Ground-state conditions that use the Hamiltonian: 8 electrons in 6 orbitals of peroxynitrous acid with its O1–O2–N–O4 dihedral at 30°

Peroxynitrous acid (HNO₃, SMILES OON=O, with its heavy atoms numbered from the left), turned about its O2–N bond so that the dihedral O1–O2–N–O4 is 30° (from 0°). Bond lengths in Å: O1–O2 1.56; O2–N 1.21. We keep 8 electrons in 6 atom-centred combinations of RHF/6-31G orbitals, and freeze the other 24. They are 1 = sp(O2→N), 2 = sp(N→O2), 3 = p(O1→O2), 4 = sp(O2→O1), 5 = sp(N), 6 = p(O2).

H = Σ h_pq E_pq + ½ Σ (pq|rs)(E_pq E_rs − δ_qr E_ps), where E_pq = a_p†a_q + b_p†b_q, and a and b annihilate up and down electrons. Our bounds are for this finite model, defined by these rounded integrals, with h_pq = h_qp, (pq|rs) = (qp|rs) = (rs|pq) and all others zero. Repulsion integrals under 5 were replaced by their mean field. All energies are in millihartree.
h11 = −5171, h22 = −4311, h33 = −2852, h44 = −4704, h55 = −3850, h66 = −4472, h12 = −738, h13 = −78, h14 = −101, h15 = −8, h16 = −11, h23 = −21, h24 = 44, h25 = −321, h26 = 7, h34 = −245, h35 = −4, h36 = −26, h45 = 93, h46 = 6, h56 = −35
(11|11) = 1079, (11|22) = 606, (11|33) = 347, (11|44) = 831, (11|55) = 426, (11|66) = 775, (22|22) = 954, (22|33) = 254, (22|44) = 456, (22|55) = 687, (22|66) = 481, (33|33) = 854, (33|44) = 428, (33|55) = 206, (33|66) = 340, (44|44) = 921, (44|55) = 349, (44|66) = 725, (55|55) = 853, (55|66) = 377, (66|66) = 737
(12|12) = 18, (14|14) = 85, (15|15) = 7, (16|16) = 81, (24|24) = 7, (25|25) = 57, (26|26) = 13, (34|34) = 9, (46|46) = 49, (56|56) = 6
(11|12) = 29, (11|13) = 12, (11|15) = −50, (11|25) = 47, (11|34) = −13, (11|35) = −6, (11|45) = 8, (11|46) = −7, (22|12) = 32, (22|13) = 9, (22|14) = −6, (22|23) = −8, (22|24) = −28, (22|25) = 41, (22|26) = −5, (22|35) = −8, (22|36) = 5, (22|45) = −9, (33|14) = 21, (33|15) = −13, (33|23) = −6, (33|24) = 15, (33|25) = 8, (33|34) = −5, (33|35) = −13, (33|45) = 10, (44|13) = 8, (44|14) = 19, (44|15) = −39, (44|24) = 23, (44|25) = 36, (44|35) = −6, (44|45) = 21, (44|46) = −8, (55|12) = −6, (55|13) = 8, (55|14) = −17, (55|15) = 25, (55|16) = 6, (55|23) = −9, (55|24) = −26, (55|25) = 11, (55|36) = 5, (55|45) = −7, (66|12) = 9, (66|13) = 9, (66|14) = −8, (66|15) = −32, (66|24) = 10, (66|25) = 37, (66|34) = −7, (66|35) = −5, (66|45) = 11, (66|46) = −5
(12|25) = 10, (14|25) = −11, (14|34) = 6, (15|25) = −8, (16|26) = 11, (16|46) = 18, (24|25) = −6, (25|45) = −5, (26|56) = 5

We want to raise a lower bound on the energy E of the lowest singlet by using that it is an eigenstate, and not just any state. The variational 2-RDM (two-electron reduced density matrix) lower bound, or bootstrap, is a semidefinite program. Its unknowns are the one- and two-body moments (expectation values), and it minimizes ⟨H⟩ under conditions that the true state meets. The moments that it finds, the minimizer, need not be those of any state. They can be taken real, and averaged over spin rotations. They obey the sum rules ⟨N⟩ = 8, ⟨E_pq N⟩ = 8⟨E_pq⟩ and ⟨S²⟩ = 0, with ⟨b_p†a_q S₊⟩ = 0 since S₊ = Σ a_p†b_p annihilates a singlet. The usual conditions are ⟨O†O⟩ ≥ 0 for every O that removes two electrons (the P condition), adds two (Q) or moves one (G), and each splits into a singlet and a triplet block by the spin of O. We first tried the removal, attachment and spin-flip conditions below on top of P, Q and G, with thresholds just under the exact ones, but together they closed under 1% of the gap. So, to give them more to do, we start with P alone. At each step we try further conditions, going on to larger ones, up to a limit, if none gains much. We shortlist them by their results, and from that list keep the cheapest that gains at least half as much as the best.

For orbital 1, say, α1 = a1†a1, β1 = b1†b1, α1′ = 1 − α1, n1 = E11, m1 = 2 − n1, q1 = n1 − 1, S1 is its spin, and z1 and s1 project on zero and single occupation. A configuration lists the number of electrons in each orbital. The upper bound comes from a trial state, here the lowest singlet eigenvector, at −21633.368. Its main configurations, with their weights rounded down, are 111122 31.6%, 201122 17.9%, 110222 9.3%, 021122 7.8%, 112022 5.6%, 111212 5.1%. Numbers are computed in floating point unless they are called proved. Proved bounds are rounded outwards. Unproved energies and gains can be off by 1 in their last digit, as we round them so that they add up. Working uses the printed numbers, an expectation value given without working uses the unrounded moments, and a 0 may be a small number rounded.

Erdahl's T1 condition is ⟨O†O + OO†⟩ ≥ 0 for any sum O of products of three annihilators. The three-body terms cancel.
If O takes the state into sectors whose energies are all at least E + Δ, then ⟨O†[H, O]⟩ ≥ Δ⟨O†O⟩. With O a combination of single annihilators (removal) or creators (attachment), this is a matrix condition on the two-body moments, as in the extended Koopmans theorem. For spin flips, O is a combination of the a_p†b_q, and we add the same inequality for O†, which cancels the three-body terms.

We need proved thresholds Δ. The trial state proves E ≤ −21633.367, and P, Q, G and all of T1 prove these bounds on the neighbouring sectors, all rounded outwards.
Removing an electron gives a doublet, at least −21088.402. So removal energies are at least −21088.402 − (−21633.367) ≥ 544.
Adding an electron gives a doublet, at least −21467.036. So attachment energies are at least −21467.036 − (−21633.367) ≥ 166.
Flipping a spin gives a triplet, at least −21380.305. So spin-flip energies are at least −21380.305 − (−21633.367) ≥ 253.

Step 1. P alone gives −26511.305, which leaves a gap of 4877.937. We show a few of the moments, rounded, in units of 10⁻³. We mostly pick ones that differ a lot from the trial state's, or that a test below depends on.
moment | meaning | trial state | minimizer
m6 | holes in p(O2) | 3 | 1995
z5 | sp(N) empty | 2 | −1139
z6 | p(O2) empty | 0 | 997
q2m5 | excess electrons in sp(N→O2) times holes in sp(N) | 8 | 2425
q4m5 | excess electrons in sp(O2→O1) times holes in sp(N) | 96 | −4815
S4·S5 | spin correlation of sp(O2→O1) and sp(N) | −30 | −1196
E15 | an electron from sp(N) to sp(O2→N) | 25 | 840
Against the trial state, the minimizer changes the terms of H that move no electrons by −3095.08. Among the others, it saves most on moving an electron from sp(N) to sp(O2→N) (−426.66), then an electron from sp(O2→N) to sp(O2→O1) (−414.66), then an electron from sp(N) to sp(N→O2) (−257.23).

The largest Δ at which each condition holds in the trial state is 591 for removal, 172 for attachment and 260 for spin flips, and in the minimizer 1150, −117 and −2. That leaves out the eigenvectors of the right-hand side's matrix with eigenvalues under 0.0001.

At each step we search separately for broken removal, attachment and spin-flip inequalities, and reserve up to two numbered tests for them in this step, and up to one in each later step, even if other kinds of test promise more. To find the other numbered tests, we scan thousands of simple inequalities at the minimizer, and pick a few that it breaks, favouring short ones with a large estimated gain.

(1) This tests the energy of flipping a spin in p(O1→O2), sp(O2→O1) and sp(N), with O = −a3†b3 − a4†b4 + a5†b5. We write out the commutator's largest terms, with the moments as plain numbers, and add the others last.
⟨[O†, [H, O]]⟩ = ⟨−476 E45 + 150 E25 − 36 E25q4 + 154 E41 + 39 E15q4 − 84 E45n4 + 37 E25m6 + …⟩ = −476(−0.6254) + 150(1.453) − 36(5.8202) + 154(0.9256) + 39(3.2545) − 84(−1.4999) + 37(2.8981) + 439.02 ≈ 1247.82
⟨O†O + OO†⟩ = ⟨m5 + s3 + s4 − 2 z5 + (8/3) S3·S4 − (8/3) S3·S5 − (8/3) S4·S5⟩ = 8.3816
With Δ = 253, ⟨[O†, [H, O]]⟩ − Δ⟨O†O + OO†⟩ = 1247.82 − 253(8.3816) ≈ −872.72, which is impossible. The trial state gives 133.47.

(2) This tests the energy of adding an electron to p(O2), with O = a6†.
⟨O†[H, O]⟩ = ⟨350.25 q4m6 − 368.75 m6 − 737 z6 + 367.25 q1m6 + 237.25 q2m6 + 37 E25m6 − 187 m5m6 + …⟩ = 350.25(3.2163) − 368.75(1.9946) − 737(0.9974) + 367.25(0.3129) + 237.25(0.4596) + 37(2.8981) − 187(−0.3361) + (−160.63) ≈ −110.68
⟨O†O⟩ = ⟨½ m6⟩ = 0.9973
With Δ = 166, ⟨O†[H, O]⟩ − Δ⟨O†O⟩ = −110.68 − 166(0.9973) ≈ −276.23, which is impossible. The trial state gives 0.52.

(3) X = α2 + β2 − α4 − α5′ − β5′ takes integer values, so X(X − 1) ≥ 0.
⟨½X(X − 1)⟩ = ⟨α4 + α5′ + β5′ + α2β2 − α2α4 − β2α4 − α2α5′ − β2α5′ − α2β5′ − β2β5′ + α4α5′ + α4β5′ + α5′β5′⟩ = 1303 + (−86) + (−86) + 59 − 1223 − 1438 − 566 − 561 − 561 − 566 + (−848) + (−1645) + (−1139) = −7357, which is impossible. The trial state gives 328.

We can ask that a few orbitals have a positive reduced density matrix, with only the electron numbers and spins that the other orbitals can complete. Its higher moments are new unknowns, shared with any other condition on those orbitals.
A condition's cost is its number of Lagrange multipliers: one for an equation or inequality, and r(r + 1)/2 for each spin block with r rows, which makes 2034 for P, Q and G. Its least eigenvalue is that of its matrix at the current minimizer, in the moments' units, with a row for each distinct product of operators. Its gain is the rise in the bound when we add it and solve again. A density matrix has a row for each allowed state. Higher moments are chosen to make the least eigenvalue as large as possible, even where kept conditions share them.
To search for good orbitals for a type of condition, we estimate the gains of many choices, solve with up to three of the most promising, and list the best. Other candidates may just take the orbitals of a numbered test. In all we solve with 16 conditions, and list 12. From a long list like this one we also drop some at random, but never the best of all.
condition | cost | least eigenvalue | gain
(1) alone | 1 | – | 109.002
(2) alone | 1 | – | 182.987
(3) alone | 1 | – | 709.282
attachment energies ≥ 166 | 21 | – | 255.067
removal energies ≥ 544 | 21 | – | 0.000
density matrix of {2,4,5} | 91 | −537 | 1325.117
density matrix of {1,2,5} | 91 | −324 | 2793.553
triplet Q | 120 | −995 | 2942.766
singlet Q | 231 | −2797 | 3835.098
spin-flip energies ≥ 253 | 666 | – | 660.192
triplet G | 666 | −5569 | 4200.186
singlet G | 666 | −11095 | 4840.232
We keep the density matrix of {1,2,5}, and the gap falls to 2084.384.

Step 2.
moment | meaning | trial state | minimizer
m5 | holes in sp(N) | 140 | 884
s3 | p(O1→O2) singly occupied | 683 | 2131
q4m5 | excess electrons in sp(O2→O1) times holes in sp(N) | 96 | −2455
S3·S6 | spin correlation of p(O1→O2) and p(O2) | −2 | −839
E43 | an electron from p(O1→O2) to sp(O2→O1) | 850 | 1300

(4) This tests the energy of adding an electron to sp(N), with O = a5†.
⟨O†[H, O]⟩ = ⟨174.5 q4m5 + 103 q3m5 − 306.5 m5 − 187 m5m6 − 26 E42m5 − 17 E41m5 + 329.25 q2m5 + …⟩ = 174.5(−2.455) + 103(2.8688) − 306.5(0.8838) − 187(−0.4299) − 26(−1.8728) − 17(−2.1104) + 329.25(−0.0861) + 95.18 ≈ −172
⟨O†O⟩ = ⟨½ m5⟩ = 0.4419
With Δ = 166, ⟨O†[H, O]⟩ − Δ⟨O†O⟩ = −172 − 166(0.4419) ≈ −245.36, which is impossible. The trial state gives 4.15.

(5) An orbital that is empty or doubly occupied acts as a spin ½ (Anderson's pseudospin), which adding a pair flips. W = ¼[(n3 − 1)(n5 − 1) − (E35² + E53²)] is a product of the pseudospins of p(O1→O2) and sp(N). It is ¼ or −¾ if neither is singly occupied, and otherwise 0. So W ≥ −¾(1 − s3).
⟨¾(1 − s3) + W⟩ = ⟨¾ + ¼ q3 − ¾ s3 − ¼ q3m5 − ½ E35²⟩ = 750 + ¼(1138) − ¾(2131) − ¼(2869) − ½(4) = −1283, which is impossible. The trial state gives 209.

The stability condition is ⟨[O†, [H, O]]⟩ ≥ 0 for every combination O of the E_pq, which keeps N and S and so can't lower the energy.
We solve with 17 conditions, and list 12.
condition | cost | least eigenvalue | gain
(4) alone | 1 | – | 124.164
(5) alone | 1 | – | 267.182
removal energies ≥ 544 | 21 | – | 0.000
attachment energies ≥ 166 | 21 | – | 174.560
(5) for every choice of orbitals | 30 | – | 324.695
density matrix of {1,3,4} | 91 | −332 | 1232.749
triplet Q | 120 | −976 | 1161.615
singlet Q | 231 | −2373 | 1615.095
singlet G | 666 | −7103 | 2064.471
stability condition | 666 | – | 30.501
spin-flip energies ≥ 253 | 666 | – | 598.169
triplet G | 666 | −2980 | 1979.892
We keep the density matrix of {1,3,4}, and the gap falls to 851.635.

Step 3.
moment | meaning | trial state | minimizer
q3m6 | excess electrons in p(O1→O2) times holes in p(O2) | 1 | −1775
q4m5 | excess electrons in sp(O2→O1) times holes in sp(N) | 96 | −2048
q4m6 | excess electrons in sp(O2→O1) times holes in p(O2) | 3 | 2382
E41 | an electron from sp(O2→N) to sp(O2→O1) | 125 | 565
E16² | a pair from p(O2) to sp(O2→N) | −11 | −1012

(6) This tests the energy of removing an electron from p(O1→O2) and sp(O2→O1), with O = 4 b3 − b4.
⟨O†[H, O]⟩ = ⟨6842 s3 + 2734 q3m6 + 1648 q3m5 − 2041.25 − 3927.25 q4 − 2189.5 E43m6 − 2032 q2q3 + …⟩ = 6842(0.8437) + 2734(−1.7745) + 1648(1.4059) − 2041.25 − 3927.25(0.3605) − 2189.5(0.4496) − 2032(−0.4368) + 2807.53 ≈ 2491.72
⟨O†O⟩ = ⟨17/2 + 8 q3 + ½ q4 − 4 E43⟩ = 6.5745
With Δ = 544, ⟨O†[H, O]⟩ − Δ⟨O†O⟩ = 2491.72 − 544(6.5745) ≈ −1084.81, which is impossible. The trial state gives 1165.46. Mixing in 1084.81/2250.27 ≈ 48% of the trial state would repair it, so alone it can close at most that much of the gap.

(7) W = ¼[(n1 − 1)(n6 − 1) − (E16² + E61²)] is a product of the pseudospins of sp(O2→N) and p(O2). It is ¼ or −¾ if neither is singly occupied, and otherwise 0. So W ≤ ¼(1 − s1).
⟨¼(1 − s1) − W⟩ = ⟨¼ − ¼ q1 − ¼ s1 + ¼ q1m6 + ½ E16²⟩ = 250 − ¼(137) − ¼(557) + ¼(−90) + ½(−1012) = −452, which is impossible. The trial state gives 71.

T2 is like T1, but for products of a creator followed by two annihilators. Three sets in braces give the orbitals for each of O's three factors.
We solve with 15 conditions, and list 12.
condition | cost | least eigenvalue | gain
(6) alone | 1 | – | 26.187
density matrix of {1,6} | 15 | −333 | 88.403
removal energies ≥ 544 | 21 | – | 39.720
attachment energies ≥ 166 | 21 | – | 81.488
T2 on {4,5,6}†{4}{6} | 27 | −1111 | 269.599
(7) for every choice of orbitals | 30 | – | 117.738
density matrix of {1,4,6} | 91 | −155 | 402.748
triplet Q | 120 | −930 | 447.915
singlet Q | 231 | −1605 | 546.020
triplet G | 666 | −2247 | 821.948
spin-flip energies ≥ 253 | 666 | – | 455.334
singlet G | 666 | −4426 | 840.570
The last addition has raised the gain of removal energies ≥ 544 from 0.000 to 39.720. We keep triplet Q, and the gap falls to 403.720.

Step 4.
moment | meaning | trial state | minimizer
S3·S6 | spin correlation of p(O1→O2) and p(O2) | −2 | −421
S4·S5 | spin correlation of sp(O2→O1) and sp(N) | −30 | −465
S4·S6 | spin correlation of sp(O2→O1) and p(O2) | 0 | 365
E16² | a pair from p(O2) to sp(O2→N) | −11 | −861
E46² | a pair from p(O2) to sp(O2→O1) | −9 | −551
Against the trial state, the minimizer changes the terms of H that move no electrons by −166.98. Among the others, it saves most on moving a pair from p(O2) to sp(O2→N) (−68.80), then an electron from sp(N) to sp(O2→O1) (−46.00), then an electron from sp(O2→N) to sp(O2→O1) (−45.58).

(8) This tests the energy of flipping a spin in sp(O2→O1) and p(O2), with O = a4†b6 + a6†b4.
⟨[O†, [H, O]]⟩ = ⟨291 E43 − 178.5 + 208 E46² + 196 s4 + 178.5 q4 − 104 q4m6 + (416/3) S4·S6 + …⟩ = 291(0.69) − 178.5 + 208(−0.5505) + 196(0.5064) + 178.5(0.3122) − 104(0.4904) + (416/3)(0.3647) + 221.88 ≈ 284.22
⟨O†O + OO†⟩ = ⟨1 − q4 + q4m6 + (4/3) S4·S6 − 2 E46²⟩ = 2.7654
With Δ = 253, ⟨[O†, [H, O]]⟩ − Δ⟨O†O + OO†⟩ = 284.22 − 253(2.7654) ≈ −415.43, which is impossible. The trial state gives 72.85. So alone it can close at most 415.43/488.28 ≈ 85% of the gap.

(9) This tests the spins and occupations of sp(O2→O1) and p(O2) with the Q operators u = b1†a6†, v = a4†b6† and w = b4†a6†.
⟨u†u⟩ = ⟨β1′α6′⟩ = ⟨α6′ − β1α6′⟩ = 2 − (−5) = 7
⟨v†v⟩ = ⟨α4′β6′⟩ = ⟨β6′ − α4β6′⟩ = 2 − 245 = −243, which is already impossible
⟨w†w⟩ = ⟨β4′α6′⟩ = ⟨α6′ − β4α6′⟩ = 2 − 245 = −243, which is already impossible
⟨u†v⟩ = ⟨−a4†b6†b1a6⟩ = 199
⟨u†w⟩ = ⟨−b4†b1α6′⟩ = −199
⟨v†w⟩ = ⟨−a4†b6†b4a6⟩ = 243
For O = u − v + w, ⟨O†O⟩ = 7 + (−243) + (−243) − 2(199) + 2(−199) − 2(243) = −1761, which is impossible. The trial state gives 1.

We solve with 14 conditions, and list 10.
condition | cost | least eigenvalue | gain
(8) alone | 1 | – | 12.115
attachment energies ≥ 166 | 21 | – | 43.305
removal energies ≥ 544 | 21 | – | 6.066
T2 on {6}†{5}{1,3,4,5} | 34 | −1101 | 137.527
density matrix of {2,3,5} | 91 | −90 | 100.969
(9) for every choice of orbitals | 120 | – | 150.755
singlet Q | 231 | −990 | 387.954
spin-flip energies ≥ 253 | 666 | – | 297.568
triplet G | 666 | −1641 | 383.956
singlet G | 666 | −2247 | 395.060
We keep singlet Q, and the gap falls to 15.766.

Step 5. The unit is now 10⁻⁴.
moment | meaning | trial state | minimizer
z6 | p(O2) empty | 5 | 26
q1q3 | excess electrons in sp(O2→N) times excess electrons in p(O1→O2) | 129 | 647
q2q4 | excess electrons in sp(N→O2) times excess electrons in sp(O2→O1) | 153 | 703
S3·S6 | spin correlation of p(O1→O2) and p(O2) | −16 | −49
E25 | an electron from sp(N) to sp(N→O2) | 199 | 292

(10) The spin of p(O1→O2) can couple to p(O2) only while that holds one electron, and S3·S6 is −¾ in a singlet and ¼ in a triplet. So S3·S6 ≥ −¾ s6.
⟨¾ s6 + S3·S6⟩ = ¾(47) + (−49) = −13.75, which is impossible. The trial state gives 1.8.

We solve with 13 conditions, and list 9.
condition | cost | least eigenvalue | gain
(10) alone | 1 | – | 0.155
removal energies ≥ 544 | 21 | – | 0.000
attachment energies ≥ 166 | 21 | – | 0.000
(10) for every choice of orbitals | 30 | – | 0.155
density matrix of {2,4,5} | 91 | −10 | 4.378
T2 on {1,2,4,5}†{6}{2,4} | 172 | −82 | 1.664
triplet G | 666 | −138 | 3.057
singlet G | 666 | −470 | 13.380
spin-flip energies ≥ 253 | 666 | – | 0.124
The last addition has cut the gain of attachment energies ≥ 166 from 43.305 to 0.000. We keep singlet G, and the gap falls to 2.386.

How much does the threshold matter? The least spin-flip energy, from the sectors' lowest eigenvalues, is 257.2. We impose the spin-flip condition with several thresholds, valid or not.
Δ | bound at the start | with our other additions
153 | −26026.538 | −21635.754
253 | −25851.113 | −21635.754
264 | −25832.797 | −21635.664
279 | −25807.315 | −21631.264
359 | −25655.868 | over 100 above the trial state
From Δ = 279 on, a result lies above the trial state's −21633.368. So a threshold that is only guessed can give a false bound.

T2′ extends T2 by letting each of its two squares add its own single annihilators, on any of the same orbitals, to O.
Our five additions cost 1199. Leaving out each addition in turn would lose 0.263, 0.616, 1.052, 6.274 and 13.380. For comparison, P, Q and G leave 2.023 alone, or 0.029 with all of T2′.

For the conditions that we kept, the Lagrange multipliers write H as a constant plus terms with nonnegative expectation values (a sum-of-squares certificate, too long to print). Rounding them and the trial state, checking in exact arithmetic and rounding the result outwards proves −21635.755 ≤ E ≤ −21633.367.
Evaluating the certificate in the trial state shows where the remaining gap is, rounded so as to add up: 0.233 in P, 0.202 in the density matrix of {1,2,5}, 0.197 in the density matrix of {1,3,4}, 0.442 in triplet Q, 0.519 in singlet Q and 0.793 in singlet G.